A strict-correlation bound on the ground state of three electrons hopping on 5 sites of a body-centred cubic lattice

A finite lattice model has three spin-½ electrons, at most two per site. With coordinates in units of 1/√3, the sites are A (0,1,0), B (1,0,1), C (1,2,1), D (0,1,2), E (1,2,3). The softened Coulomb pair energy 300/√(r² + 4) is rounded to w = 134, 130, 116, 108 at squared distances r² = 1, 4/3, 8/3, 11/3. A pair on one site has w = 150. A uniform field, adding 27 per unit of the first coordinate, gives the rounded site energies v = A 0, B 27, C 27, D 0, E 27. With n_i counting the particles on site i, the Hamiltonian is Ĥ = T + Σ v_i n_i + W, where W is the total repulsion and T hops with amplitude −t = −30 along the bonds AB, AC, BD, CD, DE. E₀ is its lowest eigenvalue.

Bounds are rounded outwards (lower ones down, upper ones up). Gaps come from the printed numbers.

The pair energies are
    A   B   C   D   E
A 150 134 134 130 108
B     150 130 134 116
C         150 134 130
D             150 134
E                 150

Upper bounds. Without hopping, the best configuration (list of occupied sites) is AAE, with repulsion 150 + 108 + 108 = 366 and site energy 27, so E₀ ≤ 393. A trial vector from diagonalizing 50 states of least |S_z| gives E₀ ≤ 279.05, with ⟨n⟩ = A 0.94, B 0.38, C 0.32, D 0.81, E 0.56 (rounding makes them total 3.01). Gaps are relative to the 113.95 that hopping gains.

Lower bounds. For any potential u, Ĥ = (T + Σ (v_i + u_i) n_i) + (W − Σ u_i n_i). The first part describes free fermions, and is at least the sum of its lowest filled levels, which are rounded down here. The second is classical, and is at least its minimum over the 30 configurations.
1. Take u = 0. The filled levels sum to −2·51.99 − 10.52 = −114.50. The classical minimum is 358, at ABE. So E₀ ≥ 243.50 (gap 31%).
2. Take u = −v, which leaves bare hopping. The filled levels sum to −2·64.08 − 19.87 = −148.03. The classical minimum is 366 + 27 = 393, at AAE. So E₀ ≥ 244.97 (gap 30%).
3. Take the mean field of the trial occupations, Σ_{j≠i} w_ij ⟨n_j⟩ + 75⟨n_i⟩, rounded and shifted: u = (0, 40, 51, 22, 8). The filled levels sum to −2·31.14 − 1.35 = −63.63. The classical minimum is 410 − 142 = 268, at BCC. So E₀ ≥ 204.37 (gap 66%).
4. Maximize over u, which is Kohn–Sham theory with the strictly correlated functional, and round: u = (24, 24, 26, 38, 0). The filled levels sum to −2·24.71 + 9.36 = −40.06. The classical minimum is 358 − 48 = 310, at ABE (tied with ACD, ADD, ADE and BCD). So E₀ ≥ 269.94 (gap 8.0%).

Before u is rounded, mixtures of the free ground states and of the classical minima share one density, A 0.88, B 0.37, C 0.35, D 0.75, E 0.65 (uncertified). The determinant of the filled levels is itself a trial state, with energy at most 280.9. The gap of 9.11 has two sources: the trial vector lies 1.37 above step 4's sum of levels and 7.74 above its classical minimum. Eight of the vector's likeliest configurations are
configuration | repulsion W | Σu | W − Σu above its minimum | probability
ADE | 130 + 108 + 134 = 372 | 62 | 0 | 0.139
ADD | 130 + 130 + 150 = 410 | 100 | 0 | 0.112
ABE | 134 + 108 + 116 = 358 | 48 | 0 | 0.094
ABD | 134 + 130 + 134 = 398 | 86 | 2 | 0.091
ACD | 134 + 130 + 134 = 398 | 88 | 0 | 0.084
AAE | 150 + 108 + 108 = 366 | 48 | 8 | 0.076
AAD | 150 + 130 + 130 = 410 | 86 | 14 | 0.071
ACE | 134 + 108 + 130 = 372 | 50 | 12 | 0.071

Changing the hopping, with u optimized anew and each gap relative to that hopping's gain:
t | E₀ ≥, with u = 0 | E₀ ≥, best u | E₀ ≤ | gap
3 | 354.9 | 389.54 | 390.88 | 63%
8 | 340.4 | 371.87 | 377.38 | 35%
30 | 243.5 | 269.94 | 279.05 | 8.0%
80 | 1.0 | 25.28 | 35.71 | 2.9%
300 | −1082.4 | −1059.10 | −1048.07 | 0.77%